Slowest relaxation of a stirred mixture of 3 species

N particles react by
2A ⇌ B + C, k = 6 forward, 1 back
2A ⇌ 2C, k = 4 forward, 1 back
A + C ⇌ 2C, k = 2 forward, 1 back
2B ⇌ 2C, k = 4 forward, 9 back
at rates k·nn′/N, or k·n(n − 1)/N for like reactants. Bound the master equation's least nonzero decay rate Δ, over all compositions, as N → ∞.

All bounds are rounded outwards (lower ones down, upper ones up). The percentage width comes from the printed bounds.

Write dp/dt = −Hp/N. Detailed balance holds at A:B:C = 1:3:2, so H is similar to a sum of positive terms hᵢⱼ, one for each pair of particles. Two particles: H = [[20,0,0,−1,−2], [0,2,0,0,−2], [0,0,8,0,−18], [−12,0,0,1,0], [−8,−2,−8,0,22]] on AA,AC,BB,BC,CC; and H = 0 on any other pair. So a pair term has norm at most 30.243.

Upper bounds. The fractions obey a′ = −20a² − 2ac + 2bc + 3c², b′ = 6a² − 8b² − bc + 18c², c′ = 14a² + 2ac + 8b² − bc − 21c². Near an equilibrium, linear observables are eigenfunctions up to an error of order 1/√N, so each nonzero eigenvalue x of the linearized dynamics is at least Δ. Its matrix is minus the Jacobian. For example, by composition A:B:C,
1:3:2 has [[44,−4,−16], [−12,50,−69], [−32,−46,85]]/6, x(6x² − 179x + 1076) = 0, so Δ ≤ 8.3461.

Lower bounds. H² sums products of pair terms that coincide (≥ 0), share one particle (T) or are disjoint (R ≥ 0). If T + tR ≥ κH for n particles and some fixed t, averaging over the n-subsets of N particles gives T + tR(n − 3)/(N − 3) ≥ κH(N − 2)/(n − 2). For large N the left side is at most H², so Δ ≥ κ/(n − 2). For n = 3, κ is the least generalized eigenvalue away from the zero mode. On the class of connected states on which H acts:
AAA,AAB,AAC,ABB,ABC,ACC,BBB,BBC,BCC,CCC: H = [[60,0,0,0,−1,−2,0,0,0,0], [0,20,0,0,0,0,0,−2,−2,0], [0,0,24,0,0,−2,0,0,−2,−6], [0,0,0,8,0,−18,0,0,0,0], [−36,0,0,0,3,0,0,0,−2,0], [−24,0,−4,−8,0,26,0,0,0,−6], [0,0,0,0,0,0,24,0,−18,0], [0,−12,0,0,0,0,0,10,0,−54], [0,−8,−12,0,−2,0,−24,0,24,0], [0,0,−8,0,0,−4,0,−8,0,66]], T = [[2400,0,0,0,−42,−88,0,0,2,12], [0,12,24,0,0,0,0,−18,−4,108], [0,16,212,0,4,−36,48,32,−54,−276], [0,0,0,0,0,−72,0,0,0,108], [−1512,0,24,0,28,48,0,0,−6,0], [−1056,0,−72,−32,16,236,0,32,8,−384], [0,0,216,0,0,0,384,0,−324,0], [0,−108,288,0,0,144,0,322,0,−2484], [72,−16,−324,0,−6,24,−432,0,378,0], [96,96,−368,32,0,−256,0,−368,0,2916]], κ = −5.636
That proves nothing.

Lower bounds on Δ as n grows. Knabe's version uses only the n-particle gap ε and the pair term's norm, and the other columns are κ/(n − 2):
n | largest matrix | gap ε of H ≥ | Knabe (ε − 30.243)/(n − 2) | t = 0 | t = 1 | t = 100 | seconds
3 | 10 | 1.612 | none | fails (≈ −5.6) | fails (≈ −5.6) | fails (≈ −5.6) | 0.01
4 | 15 | 3.726 | none | fails (≈ −1.3) | fails (≈ −0.061) | 5.69 | 0.01
5 | 21 | 6.767 | none | fails (≈ −0.18) | 1.14 | 8.14 | 0.02
7 | 36 | 15.52 | none | 0.491 | 2.45 | 8.280 | 0.02
10 | 66 | 35.29 | 0.630 | 0.914 | 3.97 | 8.314 | 0.03
15 | 136 | 83.16 | 4.07 | 1.22 | 6.10 | 8.328 | 0.08
25 | 351 | 189.1 | 6.90 | 1.43 | 7.44 | 8.3367 | 0.6

So 8.3367 ≤ Δ ≤ 8.3461, a width of 0.11% of the upper bound. A worst state (uncertified) at n = 25, t = 100 has mean composition 19:49:32%, against 17:50:33% for the best equilibrium above.